The best order of 7 unequal ions in a linear harmonic trap

7 classical particles move on the x axis: 2 of kind A (charge q = 1, trap energy 0.5x²), 2 of kind B (charge q = 1, trap energy 0.5x² − 0.5x), 1 of kind C (charge q = 2, trap energy x² − 0.2x) and 2 of kind D (charge q = 3, trap energy 1.5x² − 0.6x). A pair at distance r adds qq′/r. Find the order in the ground state, and enclose its energy E₀.

Bounds, including the cost of other orders, are rounded outwards (lower ones down, upper ones up), and the closest rival's energy down and its slack up. Percentages come from the printed bounds.

In a fixed order each pair energy is convex in x′ − x, so it lies above its tangent at trial positions, a constant force qq′/r². The particles then decouple. With G the net force on one from the others and the linear term, minimizing kx²/2 − Gx, where k = q, gives E ≥ E_trial − Σ (kx − G)²/(2k) for that whole order. Take AACDDBB at −2.85, −2.04, −1.15, 0.01, 1.31, 2.39, 3.23. For each later particle, a row gives the distance, the pair energy and the force on that particle.
A₁ | 0.81, 1.234568, 1.524 | 1.7, 1.176471, 0.692 | 2.86, 1.048951, 0.367 | 4.16, 0.721154, 0.173 | 5.24, 0.19084, 0.036 | 6.08, 0.164474, 0.027
A₂ | 0.89, 2.247191, 2.525 | 2.05, 1.463415, 0.714 | 3.35, 0.895522, 0.267 | 4.43, 0.225734, 0.051 | 5.27, 0.189753, 0.036
C₃ | 1.16, 5.172414, 4.459 | 2.46, 2.439024, 0.991 | 3.54, 0.564972, 0.16 | 4.38, 0.456621, 0.104
D₄ | 1.3, 6.923077, 5.325 | 2.38, 1.260504, 0.53 | 3.22, 0.931677, 0.289
D₅ | 1.08, 2.777778, 2.572 | 1.92, 1.5625, 0.814
B₆ | 0.84, 1.190476, 1.417
particle | G | kx | slack
A₁ | −2.819 | −2.85 | 0.00048
A₂ | −2.069 | −2.04 | 0.00042
C₃ | −2.297 | −2.3 | 2.3×10⁻⁶
D₄ | −0.004 | 0.03 | 0.00019
D₅ | 3.97 | 3.93 | 0.00027
B₆ | 2.432 | 2.39 | 0.00088
B₇ | 3.187 | 3.23 | 0.00092
The rows' pair energies sum to 4.536458 + 5.021615 + 8.633031 + 9.115258 + 4.340278 + 1.190476, and the trap adds 14.739350. The minimum for AACDDBB is therefore in [47.5733, 47.5765].

trial for AACDDBB | lower | upper | gap/E₀
equal spacing 1 from −2.9, matched to the equilibrium | 39.7 | 48.8 | 19%
equilibrium rounded to 0.1 | 47.01 | 47.63 | 1.3%
equilibrium rounded to 0.01 | 47.5733 | 47.5765 | 0.0067%
equilibrium rounded to 0.001 | 47.576107 | 47.576132 | 5.3×10⁻⁵%

The closest rival, ACADDBB, taken at −2.79, −1.76, −0.93, 0.02, 1.32, 2.4, 3.23, has the unbalanced forces −0.006, −0.02, 0.058, −0.008, −0.026, −0.007, 0.001, so it can't go below its energy less its slack, 47.814 − 0.002 = 47.812. Certifying all 630 orders at their equilibria, in interval arithmetic, took 1.7 s. The table has the lowest 14 and the highest two.
rank | order | spacings | E, at least
1 | AACDDBB | 0.80, 0.89, 1.16, 1.30, 1.08, 0.83 | 47.576128
2 | ACADDBB | 1.03, 0.83, 0.95, 1.30, 1.08, 0.83 | 47.814
3 | AADCDBB | 0.82, 1.05, 1.12, 1.14, 1.08, 0.83 | 47.927
4 | AADDCBB | 0.82, 1.06, 1.29, 1.14, 0.92, 0.82 | 48.100
5 | ACDADBB | 1.05, 1.20, 0.91, 0.94, 1.07, 0.83 | 48.136
6 | CAADDBB | 0.88, 0.64, 0.93, 1.29, 1.08, 0.83 | 48.269
7 | ACDDABB | 1.05, 1.22, 1.28, 0.95, 0.72, 0.81 | 48.272
8 | AACDBDB | 0.80, 0.89, 1.15, 0.94, 0.94, 1.25 | 48.320
9 | CADADBB | 0.91, 0.98, 0.90, 0.94, 1.07, 0.83 | 48.538
10 | ACADBDB | 1.03, 0.83, 0.94, 0.94, 0.94, 1.25 | 48.562
11 | ADACDBB | 1.22, 0.92, 0.78, 1.13, 1.07, 0.83 | 48.566
12 | ACDDBAB | 1.05, 1.22, 1.28, 0.97, 0.66, 0.82 | 48.61
13 | CADDABB | 0.91, 0.99, 1.27, 0.95, 0.72, 0.81 | 48.67
14 | ADCADBB | 1.23, 1.13, 0.77, 0.92, 1.07, 0.83 | 48.67
629 | DBBCAAD | 0.96, 0.58, 0.70, 0.71, 0.59, 0.96 | 53.59
630 | DBBAACD | 0.95, 0.57, 0.53, 0.54, 0.72, 1.18 | 53.63
The first equilibrium's energy is at most 47.576129. So 47.576128 ≤ E₀ ≤ 47.576129, and the ground state is AACDDBB. Any other order costs at least 0.23 more, about 0.48% of E₀.